Temple's bound with a proved gap for a 15-site piece of the square lattice in the Hubbard model

The sites, with one orbital each, lie on a square grid:

 1   2   3
 4   5   6   7   8
     9  10  11  12
    13  14  15

The 21 nearest-neighbour bonds are 1–2–3, 4–5–6–7–8, 9–10–11–12, 13–14–15, 1–4, 2–5, 3–6, 5–9, 6–10, 7–11, 8–12, 9–13, 10–14 and 11–15. The Hamiltonian is H = −t Σ hᵢⱼ + U Σ nᵢ↑nᵢ↓, where hᵢⱼ = Σσ (c†ᵢσ cⱼσ + h.c.) hops along a bond. Here t = 1 and U = 4, so energies are in units of t.

With four electrons and total spin 0, this finite lattice model has 4,200 multiplets, with energies E₀ ≤ E₁ ≤ …. We bound E₀ from both sides, using only products of the Hamiltonian with vectors.

Bounds are rounded outwards: lower ones (including Temple's ρ) down, and upper ones (the mean energies) up. Differences and percentages come from the printed numbers.

Temple's inequality says that a state with mean energy m and variance σ² gives E₀ ≥ m − σ²/(ρ − m), provided that m < ρ ≤ E₁. It follows from ⟨(H − E₀)(H − ρ)⟩ ≥ 0. A Ritz value for E₁ is an upper bound, so it can't serve as ρ. But the repulsion is positive, so no level Eⱼ falls as U grows, and at U = 0 all are known. The one-electron levels are ±3.1008, ±2.2977, ±1.8511, ±1.1984, ±0.9398, ±0.5468, ±0.2462 and 0. Listing their occupations from the lowest up, the free singlets begin:

level | occupations | energy
E₀ | 22 | −10.7970
E₁ | 211 | −10.3504
E₂ | 202 | −9.9038
E₃ | 2101 | −9.6977
E₄ | 121 | −9.5473
E₅ | 21001 | −9.4391

The free E₁ gives ρ = −10.351, but at U = 4 the best trial state has m = −10.0032406, which is above it. So start from E₃ ≥ −9.698 and raise U in steps, with the start and the steps planned from the numerical low spectrum up to the final U. Eⱼ ≥ x means that at most j levels lie below x, so finding i of them in a window under x leaves at most j − i below the window, there and at all larger U. Residuals verify each value to 10⁻⁴ (0.05 s in all, without the planning).

U | known | eigenvalues found below that | conclusion
0.65 | E₃ ≥ −9.698 | −9.7018 | E₂ ≥ −9.702
3.5 | E₂ ≥ −9.702 | −9.71094 | E₁ ≥ −9.712

So ρ = −9.712 is valid at U = 4, whereas such a chain from E₂ is estimated to end near −9.91. The trial states are Lanczos vectors grown from the free ground singlet, which has Σ⟨nᵢ↑nᵢ↓⟩ = 0.0124 + 0.0448 + 0.0082 + 0.0138 + 0.0745 + 0.0285 + 0.0131 + 0.0031 + 0.0090 + 0.0383 + 0.0612 + 0.0068 + 0.0012 + 0.0109 + 0.0096 = 0.3354, and so m ≈ −10.7970 + 4×0.3354. The tridiagonal matrix begins with −9.46, −0.45, 1.33, 4.88, 1.25 on its diagonal and 2.08, 3.41, 6.83, 5.70 beside it. Lehmann's bound is Temple's for the vector of the same Krylov space that makes it highest. Widths are shares of the 0.548 that m gains in all.

Lanczos steps | m ≥ E₀ | σ² | ρ − m | Temple | width | Lehmann | width
0 | −9.455 | 4.31 | −0.257 | no bound | – | no bound | –
1 | −9.9108 | 0.534 | 0.1988 | −12.60 | 491% | −12.37 | 449%
2 | −9.963 | 0.239 | 0.251 | −10.92 | 175% | −10.61 | 118%
3 | −9.986 | 0.0723 | 0.274 | −10.25 | 48% | −10.17 | 34%
4 | −9.995 | 0.0362 | 0.283 | −10.13 | 25% | −10.068 | 13%
6 | −10.001 | 0.00647 | 0.289 | −10.024 | 4.2% | −10.014 | 2.4%
8 | −10.0026 | 0.002153 | 0.2906 | −10.0101 | 1.4% | −10.0058 | 0.58%
10 | −10.00309 | 0.000574 | 0.29109 | −10.0051 | 0.37% | −10.00397 | 0.16%
12 | −10.003196 | 0.0001265 | 0.291196 | −10.00364 | 0.081% | −10.00341 | 0.039%
15 | −10.0032264 | 0.000027 | 0.2912264 | −10.003320 | 0.017% | −10.003260 | 0.0061%
20 | −10.0032406 | 0.0000072 | 0.2912406 | −10.003266 | 0.0046% | −10.003244 | 0.00062%

Taking E₀ ≈ −10.0032406, after three steps the upper bound is off by 0.017 and Temple's by 0.25. The inequality allows the admixed states to sit at ρ, 0.291 above E₀, while their typical excitation energy σ²/(m − E₀) is 0.0723/0.017 ≈ 4.3. The numerical E₁ ≈ −9.660 in place of ρ would narrow Temple's last bracket by a factor of 1.18. Temple's last bound is −10.003266, and Lehmann's best gives −10.003244 ≤ E₀ ≤ −10.0032406. This singlet is nondegenerate, with the next at least 0.2912406 higher.